Lower bounds from smaller clusters, for charges (−1, −1, +2, +2, −1) of masses (3, 3, 2, 1, 1)

Five point charges move in continuous three-dimensional space, with H = Σ pᵢ²/2mᵢ + Σᵢ<ⱼ qᵢqⱼ/rᵢⱼ and ħ = 1. Particles 1 to 5 have charges −1, −1, +2, +2, −1 and masses 3, 3, 2, 1, 1. E is the bottom of the spectrum, at zero total momentum, with identical particles symmetric in space. Labels such as 13 name groups of particles. Bound E by splitting H.

Bounds are rounded outwards (lower ones down, upper ones up), with each ν in the sums over pairs rounded down. Gaps, and percentages of them, come from the printed numbers.

If H is split into pieces, E is at least the sum of their ground energies. An attraction −g/r with kinetic energy νk²/2, where the momentum k is conjugate to the separation, has the ground energy −g²/(2ν). An isolated pair has ν = 1/mᵢ + 1/mⱼ:
attracting pairs | g | ν | energy alone
13, 23 | 2 | 5/6 | −2.4
14, 24 | 2 | 4/3 | −1.5
35 | 2 | 1.5 | −4/3
45 | 2 | 2 | −1

Drop the repulsions (12, 15, 25, 34) and divide each particle's kinetic energy equally among its attractions. Rounded down, the pairs get ν₁₃ = ν₂₃ = 1/3; ν₁₄ = ν₂₄ = 0.5; ν₃₅ = 2/3; ν₄₅ = 5/6, so E ≥ −½[2 × 4/(1/3) + 2 × 4/0.5 + 4/(2/3) + 4/(5/6)] = −25.400. Better, particle 1 gives 0.83 to 13 and 0.17 to 14; 2 gives 0.83 to 23 and 0.17 to 24; 3 gives 0.5 to 13 and 0.5 to 23; 4 gives 0.47 to 14, 0.47 to 24 and 0.06 to 45; 5 gives 0.53 to 35 and 0.47 to 45. Then ν₁₃ = ν₁₄ = ν₂₃ = ν₂₄ = 0.5266; ν₃₅ = ν₄₅ = 0.53, and E ≥ −½[4 × 4/0.5266 + 2 × 4/0.53] ≥ −22.739.

At zero total momentum p₁ can be eliminated, and any combination Σcₙpₙ with cⱼ − cᵢ = 1 (and c₁ = 0) is conjugate to the separation of i and j. A semidefinite program picks
k₁₃ = 0.593p₂ + p₃ + 0.419p₄ + 0.576p₅, ν₁₃ = 0.622
k₁₄ = 0.384p₂ + 0.271p₃ + p₄ + 0.413p₅, ν₁₄ = 0.774
k₂₃ = −0.593p₂ + 0.407p₃ − 0.174p₄ − 0.017p₅, ν₂₃ = 0.622
k₂₄ = −0.384p₂ − 0.112p₃ + 0.616p₄ + 0.029p₅, ν₂₄ = 0.774
k₃₅ = −0.2p₃ + 0.103p₄ + 0.8p₅, ν₃₅ = 0.907
k₄₅ = 0.062p₃ − 0.357p₄ + 0.643p₅, ν₄₅ = 0.993
To three decimals, Σνk² is 0.666p₂² + 0.832p₃² + 1.332p₄² + 1.33p₅² + 0.665p₂·p₃ + 0.666p₂·p₄ + 0.666p₂·p₅ + 0.665p₃·p₄ + 0.665p₃·p₅ + 0.664p₄·p₅, and twice the kinetic energy is 0.667p₂² + 0.833p₃² + 1.333p₄² + 1.333p₅² + 0.667p₂·p₃ + 0.667p₂·p₄ + 0.667p₂·p₅ + 0.667p₃·p₄ + 0.667p₃·p₅ + 0.667p₄·p₅. Unrounded, the latter minus the former is positive semidefinite. So E ≥ −½[2 × 4/0.622 + 2 × 4/0.774 + 4/0.907 + 4/0.993] ≥ −15.818.

A triple can also keep part of a repulsion. Each takes a positive part of the kinetic form, which fixes its three ν (rounded here, with their shares of the isolated values; the rest of each is spent in triples that lack that pair). Its energy is at least inf (hφ)/φ for its Hamiltonian h and any φ > 0 (Barta). Here log φ is a polynomial of 255 terms in compactified distances, and Bernstein expansions verify the infimum. With optimized shares:
134 (and likewise 234): potential −1.06/r₁₃ − 1.3/r₁₄ + 1.38/r₃₄, with ν₁₃ = 0.3982 (48%), ν₁₄ = 0.5989 (45%), ν₃₄ = 0.0922 (6.1%). Its pair 14 alone would have −1.411, and the triple is above −1.4242.
123: potential −0.6/r₁₃ − 0.6/r₂₃ + 0.72/r₁₂, with ν₁₃ = 0.2347 (28%), ν₂₃ = 0.2347 (28%), ν₁₂ = 0.0050 (0.75%). Its pair 13 alone would have −0.7669, and the triple is above −0.7714.
135 (and likewise 235): potential −0.34/r₁₃ − 0.49/r₃₅ + 0.49/r₁₅, with ν₁₃ = 0.1375 (17%), ν₃₅ = 0.2799 (19%), ν₁₅ = 0.0471 (3.5%). Its pair 35 alone would have −0.4289, and the triple is above −0.4324.
124: potential −0.32/r₁₄ − 0.32/r₂₄ + 0.28/r₁₂, with ν₁₄ = 0.2240 (17%), ν₂₄ = 0.2240 (17%), ν₁₂ = 0.0018 (0.27%). Its pair 14 alone would have −0.2286, and the triple is above −0.2995.
145 (and likewise 245): potential −0.38/r₁₄ − 0.46/r₄₅ + 0.51/r₁₅, with ν₁₄ = 0.2307 (17%), ν₄₅ = 0.3381 (17%), ν₁₅ = 0.0157 (1.2%). Its pair 45 alone would have −0.3129, and the triple is above −0.3153.
345: potential −1.02/r₃₅ − 1.08/r₄₅ + 1.24/r₃₄, with ν₃₅ = 0.7847 (52%), ν₄₅ = 0.8917 (45%), ν₃₄ = 0.0117 (0.78%). Its pair 35 alone would have −0.6629, and the triple is above −0.6771.
So E ≥ −2 × 1.4242 − 0.7714 − 2 × 0.4324 − 0.2995 − 2 × 0.3153 − 0.6771 ≥ −6.092.

From above, 300 correlated Gaussians give E ≤ −4.698, in ball arithmetic. Relative to that energy:
pieces | E ≥ | gap | seconds
pairs, equal shares | −25.400 | 441% | –
pairs, tuned shares | −22.739 | 384% | –
pairs, mixed momenta | −15.818 | 237% | 0.04
triples | −6.092 | 30% | 140
Thus −6.092 ≤ E ≤ −4.698, from the row for triples. Triples close 87% of the gap that pairs leave.

The rest is uncertified. The triples' own trial energies add up to −6.045, so up to about 3.4% of their gap comes from bounding them, and the rest from the splitting. With the repulsions dropped, the best triples would give about −15.3. In the Gaussian state the repulsion is 1.17 (12), 1.45 (15, 25) and 2.72 (34), or 48% of the pairs' gap of 11.120. Each triple's mean in that state exceeds its bound. The last column is the loss, relative to |E|, of the best splitting without that triple and its copies.
triple | mean | excess, over all copies | loss without it
134 (×2) | −1.2605 | 0.3274 | 63%
123 | −0.6229 | 0.1485 | 15%
135 (×2) | −0.3246 | 0.2156 | 11%
124 | −0.0837 | 0.2158 | 3.0%
145 (×2) | −0.1683 | 0.2940 | 11%
345 | −0.4849 | 0.1922 | 17%

The relaxations' optimal ⟨1/r⟩, beside the Gaussian state's:
pairs | coupling | pairs' optimum | triples' optimum | Gaussians
12 | +1 | dropped | 0.75 | 1.17
13, 23 | −2 | 3.22 | 1.7 | 1.89
14, 24 | −2 | 2.58 | 1.3 | 0.922
15, 25 | +1 | dropped | 0.46 | 0.727
34 | +4 | dropped | 0.47 | 0.679
35 | −2 | 2.21 | 1.0 | 0.822
45 | −2 | 2.01 | 0.83 | 0.930